⁹Li in Elliott's model with pairing: Casimir bounds

⁹Li is modelled as one proton and four neutrons in the p shell, a finite basis of three oscillator orbitals, outside ⁴He. In MeV,
H = −0.1 Q·Q − 0.4 P,
where Q = Σ √(16π/5) r²Y₂ is Elliott's quadrupole operator within the shell (oscillator length 1), and P is isovector pairing, which has the eigenvalue 3 on one fully coherent L = S = 0 pair. Bound the ground-state energy E.

After allowing for any numerical error, bounds are rounded outwards (lower ones down, upper ones up). Gaps come from the printed numbers.

E is at least the sum of the terms' separate minima, which group theory bounds. Q·Q = 4C − 3L(L + 1) ≤ 4C, with the SU(3) Casimir C = λ² + μ² + λμ + 3λ + 3μ. The orbital symmetry is a Young diagram of 5 boxes, with at most four columns (for the four spin–isospin states), the first two holding at least 4. Its greatest C comes from giving its rows to orbitals (n_z, n_x, n_y) in an extreme order, with λ = Σ(n_z − n_x) and μ = Σ(n_x − n_y). For [3 2],
3·(1,0,0) + 2·(0,1,0) = (3, 2, 0), so (λ, μ) = (1, 2) and C = 16.
The three diagrams are:
diagram | quanta | (λ, μ) | C | −0.4 C
[3 2] | (3, 2, 0) | (1, 2) | 16 | −6.4
[3 1 1] | 3·(1,0,0) + (0,1,0) + (0,0,1) = (3, 1, 1) | (2, 0) | 10 | −4
[2 2 1] | 2·(1,0,0) + 2·(0,1,0) + (0,0,1) = (2, 2, 1) | (0, 1) | 4 | −1.6

The SO(5) quasi-spin Casimir gives P = (5 − v)(13 − v)/8 + [t(t + 1) − T(T + 1)]/2, when v nucleons of isospin t are unpaired. For T ≥ 3/2, its greatest values are 9/2 at (v, t, T) = (1, 1/2, 3/2), 5/2 at (3, 3/2, 3/2), 2 at (1, 1/2, 5/2) and 1 at (3, 1/2, 3/2). Together, E ≥ −6.4 − 0.4·(9/2) = −8.2 MeV.

The density-matrix conditions DQG (⟨O†O⟩ ≥ 0 for O quadratic in the nucleon operators) and T1, T2 (⟨O†O + OO†⟩ ≥ 0 for cubic O), averaged over isospin with ⟨T²⟩ ≥ 15/4, treat the terms together. The caps Q·Q ≤ 64 and P ≤ 9/2 can be added to them. Gaps to the best upper bound are shares of the quadrupole energy's cap, 6.4 MeV, and the relaxations' means are uncertified.
method | bound | gap | ⟨Q·Q⟩ | ⟨P⟩ | time
separate minima | ≥ −8.20 | 11% | – | – | –
DQG | ≥ −11.01 | 55% | 85.00 | 6.25 | 30 ms
DQG, caps | ≥ −8.20 | 11% | 64.00 | 4.50 | 20 ms
DQG, T1, T2 | ≥ −10.21 | 43% | 78.40 | 5.92 | 70 ms
DQG, T1, T2, caps | ≥ −8.20 | 11% | 64.00 | 4.50 | 60 ms
Hartree–Fock | ≤ −5.59 | – | 46.00 | 2.50 | 40 ms
diagonalization | ≤ −7.48 | – | 57.75 | 4.27 | 7 ms

The DQG optimum exceeds Q·Q's cap by 21 and P's cap by 1.75. Adding one cap alone raises its bound to −8.91 for Q·Q and −10.31 for P. With T1 and T2, the optimum exceeds Q·Q's cap by 14.4 and P's cap by 1.42. Bounding only the mean of T² admits states of lower isospin, for which these caps needn't hold. In the best trial state, the terms fall short of their caps by 0.1·(64 − 57.75) ≈ 0.63 MeV (Q·Q) and 0.4·(4.5 − 4.27) ≈ 0.09 MeV (P). In all, −8.20 ≤ E ≤ −7.48 MeV. Any other diagram raises the separate minima by at least 2.4, and E is at most 0.72 above them, so the ground state has weight at least 1 − 0.72/2.4 ≥ 0.70 in [3 2].